The saturation field of a spin-(½, 1) Heisenberg strip with two sites and one square per cell

Each cell n ∈ ℤ has spins aₙ and bₙ of lengths ½ and 1 (ħ = 1), and

H = H₀ − h Sᶻ_total, with H₀ = Σₙ [aₙ·bₙ + bₙ·aₙ₊₂ + aₙ·aₙ₊₁].

Bracket h_sat, the least h at which the polarized state is a ground state.

Upper bounds are rounded up.

The polarized state has ⟨H₀⟩ = 2 × 1/2 + 1/4 = 1.25 per cell. A magnon (one spin lowered by a step) of momentum k costs an eigenvalue of h + T, where the Hermitian matrix T has

T_aa = −3 + cos k, T_bb = −1, T_ab = 0.5√2 (1 + e^(−2ik)).

With u = cos k, det(h + T) = h² + uh − 4h − 2u² − u + 3. This is h(h − 3) at k = 0 and h² − 5h + 2 at k = π. Over all k, the largest root in h occurs at k = π. Below it a magnon lowers the energy, so h_sat ≥ h₁ = (5 + √17)/2 ≈ 4.56155.

For each spin let ν = s − Sᶻ and β = S⁺/√(2s). Then, summing the quadratic form over sites, H = const + β†(h + T)β + V, with

V = Σₙ [ν(aₙ)ν(bₙ) + ν(bₙ)ν(aₙ₊₂) + ν(aₙ)ν(aₙ₊₁) + (h − 1) ν(bₙ)(ν(bₙ) − 1)/2].

Every part is nonnegative at h₁, so h_sat = h₁ exactly.

For comparison, H is the sum of the translates of

K = a₂·b₂ + b₁·a₃ + a₂·a₃ − h[(1/2) (aᶻ₂ + aᶻ₃ + bᶻ₁ + bᶻ₂)],

whose polarized state lies below all its states with 1, 2, 3 and 4 magnons beyond h ≈ 4.561553, 3.313, 2.276 and 1.657 respectively (no larger number needs more than the highest of these), so h_sat ≤ 4.56156.

With coupling g on aₙ·aₙ₊₁, the cluster b₁…a₄ confirms each h₁ as h_sat to 0.00001:

g | h₁ | reached at
−1 | 3 | k = 0
0.25 | (7 + √41)/4 ≈ 3.3508 | k = π
0.5 | 2 + √3 ≈ 3.7321 | k = π
1.5 | 3 + √6 ≈ 5.4495 | k = π
2 | (7 + √33)/2 ≈ 6.3723 | k = π
3 | (9 + √57)/2 ≈ 8.2749 | k = π